Temple and Schur bounds for Cu₆ as a strip of 4 edge-sharing triangles

All 6 sites are Cu²⁺ (s = 1/2). H = Σ J Sᵢ·Sⱼ over 9 bonds (model values, cm⁻¹):
J = 100 on 1–3, 4–6
J = 60 on 3–4
J = 20 on 2–4, 3–5
J = −12 on 2–3
J = −10 on 1–2, 4–5, 5–6
Bound E(S), the lowest energy of total spin S, and find the ground state's spin.

Bounds are rounded outwards (lower ones down, upper ones up), and the squared elements w and the terms of Schur's sum are rounded up. Errors and differences come from the printed numbers.

With S(…) summing spins, H is H₀ = 100 S₁·S₃ − 12 S(1,3)·S₂ + 100 S₄·S₆ − 10 S(4,6)·S₅ plus V = 2 S₁·S₂ + 20 S₂·S₄ + 60 S₃·S₄ + 20 S₃·S₅. If S(1,3), S(1,2,3), S(4,6) and S(4,5,6) have spins a, b, c and d, H₀ has Kambe's levels ε = 56 a(a+1) − 6 b(b+1) + 55 c(c+1) − 5 d(d+1) − 141.75. Piece by piece,
  2 S₂·S(1,4) ≥ −2×(1/2)×(1 + 1) = −2
  20 S₃·S(4,5) ≥ −20×(1/2)×(1 + 1) = −20
  18 S₄·S(2,3) ≥ −18×(1/2)×(1 + 1) = −18
  22 S₃·S₄ ≥ −22×(1/2)×(1/2 + 1) = −16.5
Pairs in several pieces get their full J: 18 + 2 = 20 on 2–4; 22 + 20 + 18 = 60 on 3–4. So V ≥ −2 − 20 − 18 − 16.5 = −56.5.

By Weyl, a sector's nth level is at least its nth ε − 56.5; ρ is this bound for n = 2. Its first Kambe state has ⟨H⟩ = η ≥ E, where each bond of V adds J × projection factors × the dot product of the groups it joins. V's squared elements w to other states follow from 6j symbols, and only nonzero ones are listed. Temple gives E ≥ η − Σw/(ρ − η) if η < ρ. The Schur complement gives E ≥ L if L < ρ and Σ w/(ε − 56.5 − L) ≤ η − L.

S = 0, 5 multiplets: (a, b, c, d) = (0, 1/2, 0, 1/2) at ε = −150, (0, 1/2, 1, 1/2) at −40, (1, 1/2, 0, 1/2) at −38, (1, 3/2, 1, 3/2) at 39, …
  η = −150 + 0 + 0 + 0 + 0 = −150, and ρ = −96.5.
  To (0, 1/2, 1, 1/2) at −40: w = 20²×3/16 = 75
  To (1, 1/2, 0, 1/2) at −38: w = (2 + 20)²×3/16 = 90.75
  To (1, 3/2, 1, 3/2) at 39: w = 60²×1/8 = 450
  To (1, 1/2, 1, 1/2) at 72: w = 60²×1/16 = 225
  Temple: E ≥ −150 − 840.75/53.5 ≥ −165.72.
  Schur: L = −157.21 works, as 75/60.71 + 90.75/62.71 + 450/139.71 + 225/172.71 ≤ 1.236 + 1.448 + 3.221 + 1.303 = 7.208 ≤ 7.21.

S = 1, 9 multiplets: (a, b, c, d) = (0, 1/2, 0, 1/2) at ε = −150, (1, 3/2, 0, 1/2) at −56, (0, 1/2, 1, 3/2) at −55, (0, 1/2, 1, 1/2) at −40, …
  η = −150 + 0 + 0 + 0 + 0 = −150, and ρ = −112.5.
  To (1, 3/2, 0, 1/2) at −56: w = 20²×1/6 < 66.667
  To (0, 1/2, 1, 3/2) at −55: w = 20²×1/6 < 66.667
  To (0, 1/2, 1, 1/2) at −40: w = 20²×1/48 < 8.3334
  To (1, 1/2, 0, 1/2) at −38: w = (3×2 − 20)²×1/48 < 4.0834
  To (1, 3/2, 1, 3/2) at 39: w = 60²×5/72 = 250
  To (1, 3/2, 1, 1/2) at 54: w = 60²×1/18 = 200
  To (1, 1/2, 1, 3/2) at 57: w = 60²×1/18 = 200
  To (1, 1/2, 1, 1/2) at 72: w = 60²×1/144 = 25
  Temple: E ≥ −150 − 820.7508/37.5 ≥ −171.89.
  Schur: L = −157.61 works, as 66.667/45.11 + 66.667/46.11 + 8.3334/61.11 + 4.0834/63.11 + 250/140.11 + 200/155.11 + 200/158.11 + 25/173.11 ≤ 1.4779 + 1.4459 + 0.1364 + 0.0648 + 1.7844 + 1.2895 + 1.265 + 0.1445 = 7.6084 ≤ 7.61.

Diagonalization certifies −155.984 ≤ E(0) ≤ −155.983. Errors from that upper end, relative to η − E ≈ −150 + 155.983 = 5.983, with Schur and Ritz keeping the lowest Kambe states exactly:
  Weyl: ≥ −206.5 (844%)
  Temple: ≥ −165.72 (163%)
  1 state: ≥ −157.21 (21%), ≤ −150 (100%)
  2 states: ≥ −157.30 (22%), ≤ −150.74 (88%)
  3 states: ≥ −156.68 (12%), ≤ −151.89 (68%)
  4 states: ≥ −156.34 (6.0%), ≤ −154.57 (24%)
Schur's bound holds at every size, but need not rise with it.
With the true second level, about −66.71, in place of ρ, Temple's formula would give −150 − 840.75/83.29 ≈ −160.09, an error of 69%.

For other spins Weyl gives E(2) ≥ −112.5 from (1, 3/2, 0, 1/2), E(3) ≥ −17.5 from (1, 3/2, 1, 3/2). That leaves S = 0 and 1 open. With every sector diagonalized, E(0) ≤ −155.983 and any other spin has E ≥ −155.433, so 0 is lowest, by at least 0.55 cm⁻¹.